An electron in a layer with image forces and an electric field: Temple and Lehmann bounds

In effective atomic units, H = −½ d²/dz² + 0.25/z + 2z acts in the 1D continuum region 0 < z < 2, with ψ = 0 on both walls. The 1/z term is the repulsion from an image charge. The electric force is 2, towards the left wall. Enclose E, the second level.

Bounds, including intermediate ones, are rounded outwards (lower ones down, upper ones up). Gaps and percentages come from the printed numbers.

If E < ρ ≤ E₃, the third level, then (H − E)(H − ρ) ≥ 0. That gives Temple's E ≥ ⟨H⟩ − variance/(ρ − ⟨H⟩) whenever ⟨H⟩ < ρ. Since 0.25/z + 2z ≥ 1.41, and the third level without it is at least 11.1, E₃ ≥ 12.51. Rounding down, take ρ = 12.5.

Put z = 2x and write ψ = f(x). On 0 < x < 1,
  Hf = [−x f″ + (1 + 32x²)f]/(8x).
The measure is dx, and f needs f(0) = 0 and f(1) = 0. The first four basis functions are
  f₁ = x − x²,  Hf₁ = 3/8 − (1/8)x + 4x² − 4x³
  f₂ = x² − x³,  Hf₂ = −1/4 + (7/8)x − (1/8)x² + 4x³ − 4x⁴
  f₃ = x³ − x⁴,  Hf₃ = −(3/4)x + (13/8)x² − (1/8)x³ + 4x⁴ − 4x⁵
  f₄ = x⁴ − x⁵,  Hf₄ = −(3/2)x² + (21/8)x³ − (1/8)x⁴ + 4x⁵ − 4x⁶
i, j | ⟨fᵢ, fⱼ⟩ | ⟨fᵢ, Hfⱼ⟩ | ⟨Hfᵢ, Hfⱼ⟩
1, 1 | 1/30 | 19/160 | 1011/2240
1, 2 | 1/60 | 53/840 | 7159/26880
2, 2 | 1/105 | 143/3360 | 9727/40320
1, 3 | 1/105 | 43/1120 | 769/4032
2, 3 | 1/168 | 149/5040 | 15947/80640
3, 3 | 1/252 | 13/576 | 20623/110880
1, 4 | 1/168 | 8/315 | 11723/80640
2, 4 | 1/252 | 431/20160 | 74077/443520
3, 4 | 1/360 | 647/36960 | 101951/591360
4, 4 | 1/495 | 3181/221760 | 395243/2306304

The 2×2 secular equation 448ε² − 5040ε + 12113 = 0 has roots 3.4797 and 7.7704 (rounded up), so E ≤ 7.7704. Lehmann's vector, which maximizes the Temple bound, is near
  f = 3f₁ − 7f₂ = 3x − 10x² + 7x³,
  Hf = 23/8 − (13/2)x + (103/8)x² − 40x³ + 28x⁴,
with ⟨H⟩ = 121/16 ≈ 7.56 and variance 13.27. Subtracting 13.27/4.94 ≈ 2.69 gives E ≥ 4.87.
The 3×3 secular equation 1536ε³ − 40800ε² + 305152ε − 631167 = 0 has roots 3.4621, 7.7142 and 15.387 (rounded up), so E ≤ 7.7142. Lehmann's vector is near
  f = 4f₁ − 10f₂ + f₃ = 4x − 14x² + 11x³ − x⁴,
  Hf = 4 − 10x + (151/8)x² − (449/8)x³ + 44x⁴ − 4x⁵,
with ⟨H⟩ = 17071/2288 ≈ 7.461 and variance 13.02. Subtracting 13.02/5.039 ≈ 2.584 gives E ≥ 4.87.
The 4×4 secular equation ε⁴ − 54.00000ε³ + 919.9432ε² − 5722.986ε + 10873.55 ≈ 0 has roots 3.4528, 7.3749, 15.347 and 27.827 (rounded up), so E ≤ 7.3749. Lehmann's vector is near
  f = 4f₁ + 7f₂ − 47f₃ + 31f₄ = 4x + 3x² − 54x³ + 78x⁴ − 31x⁵,
  Hf = −1/4 + (327/8)x − (431/4)x² + (397/4)x³ − (1759/8)x⁴ + 312x⁵ − 124x⁶,
with ⟨H⟩ = 29101/3912 ≈ 7.4389 and variance 0.6903. Subtracting 0.6903/5.061 ≈ 0.1364 gives E ≥ 7.302.

More polynomials close the gap, which is given relative to Δ = E₃ − E ≈ 6.20:
functions | Ritz upper | Temple with Ritz's vector | Lehmann lower | gap/Δ | seconds
2 | 7.8 | 4.8 | 4.8 | 0.48 | 0.002
3 | 7.8 | 4.6 | 4.9 | 0.47 | 0.003
4 | 7.375 | 7.127 | 7.311 | 0.010 | 0.004
5 | 7.359 | 7.276 | 7.330 | 0.0047 | 0.005
7 | 7.355314 | 7.355097 | 7.355243 | 1.1e-5 | 0.01
9 | 7.35531055 | 7.35530942 | 7.35531019 | 5.8e-8 | 0.01

The lower bound that each floor gives, with four functions (the last is min Hψ/ψ for a polynomial with two nodes):
floor | ρ | Lehmann
potential's minimum | 12.51 | 7.3115
local energy | 13.55 | 7.3306
At ρ = 12.5, raising the lower bound from 7.311 to 7.35531019 closes 69% of the 4-function gap.

Local-energy bounds on the same level as the outer wall moves:
outer wall's z | lower | upper
1.4 | 12.0319 | 12.0320
1.8 | 8.3445 | 8.3446
2 | 7.3553 | 7.3554
2.6 | 5.8985 | 5.8986